Inner projections for two charged anyons with statistics parameter 2/5 in a trap

Two anyons in a plane gain the phase exp(iπα), α = 2/5, on exchange, and their wavefunction vanishes at contact. They have H = ½(p₁² + p₂² + r₁² + r₂²) + V in oscillator units, with V = 1/r at distance r. E is the third level with relative angular momentum −2 + α and an unexcited centre of mass.

Bounds are rounded outwards (lower ones down, upper ones up). Gaps come from the printed numbers.

Write the state as f(r) times the free r^(8/5) exp(−r²/4). On f, H = 18/5 + K + V, and means ⟨…⟩ have the weight r^(21/5) exp(−r²/2). Here Krᵏ = k rᵏ − k(k + 16/5) rᵏ⁻², so Kr = −(21/5)/r + r, Kr² = −52/5 + 2r², Kr³ = −(93/5)r + 3r³ and Kr⁴ = −(144/5)r² + 4r⁴. Its levels are 0, 2, 4, 6, 8, … ⟨Krᵏ⟩ = 0 and ⟨r⟩ = μ = √2 Γ(31/10)/Γ(13/5) ≈ 2.173930 give ⟨r⁻¹⟩ = (5/21)μ, ⟨r²⟩ = 26/5, ⟨r³⟩ = (31/5)μ, ⟨r⁴⟩ = 936/25, ⟨r⁵⟩ = (1271/25)μ, ⟨r⁶⟩ = 43056/125, ⟨r⁷⟩ = (64821/125)μ, ⟨r⁸⟩ = 2411136/625 and ⟨r⁹⟩ = (3954081/625)μ.

Schwarz's inequality gives V ≥ |g⟩⟨g|/⟨g²/V⟩ for any g. Choosing g = (K − ε)f makes this weaker repulsion solvable: it lifts as many of K's levels above ε as the quadratic form G = ⟨fg⟩ + ⟨g²/V⟩ has negative directions. Try f = 1 − (5/13)r² + (25/936)r⁴, with Kf = 4 − (20/13)r² + (25/234)r⁴ and 1/V = r:
⟨f²⟩ = ⟨1 − (10/13)r² + (1225/6084)r⁴ − (125/6084)r⁶ + (625/876096)r⁸⟩ = 1 − 4 + 98/13 − 92/13 + 322/117 = 25/117
⟨rf²⟩ = ⟨r − (10/13)r³ + (1225/6084)r⁵ − (125/6084)r⁷ + (625/876096)r⁹⟩ = μ − (62/13)μ + (62279/6084)μ − (21607/2028)μ + (1318027/292032)μ = (95275/292032)μ.
So G ≈ 0.70924(ε − 4)² − 0.21368(ε − 4), negative from 4.000 to 4.301. Hence E − 18/5 ≥ 4.301.

At ε = 4.425, one of three levels must be lifted:
f = 1 + 0.06131r − 0.1968r² − 0.1586r³ + 0.05454r⁴
g ≈ −0.257502/r − 2.37828 + 2.73997r − 1.09351r² + 0.226005r³ − 0.0231795r⁴ (used unrounded)
⟨fg⟩ ≈ −0.13661
⟨g²/V⟩ ≈ 0.13632.
G ≈ −0.00029 < 0, so E − 18/5 ≥ 4.425. Bazley's projection on 3, 4, 8, 16 and 32 of K's eigenfunctions gives 4.348, 4.393, 4.4211, 4.4259 and 4.42702.

Building f from the first n of 1, r, r², …, with Rayleigh–Ritz in the same, encloses E − 18/5. Gaps are relative to V's shift of this level, about 0.427.
n | lower | upper | gap | time
6 | 4.4273233 | 4.4273288 | 0.0013% | 20 ms
8 | 4.4273284833 | 4.4273284854 | 4.9×10⁻⁷% | 30 ms
So 8.0273284833 ≤ E ≤ 8.0273284854.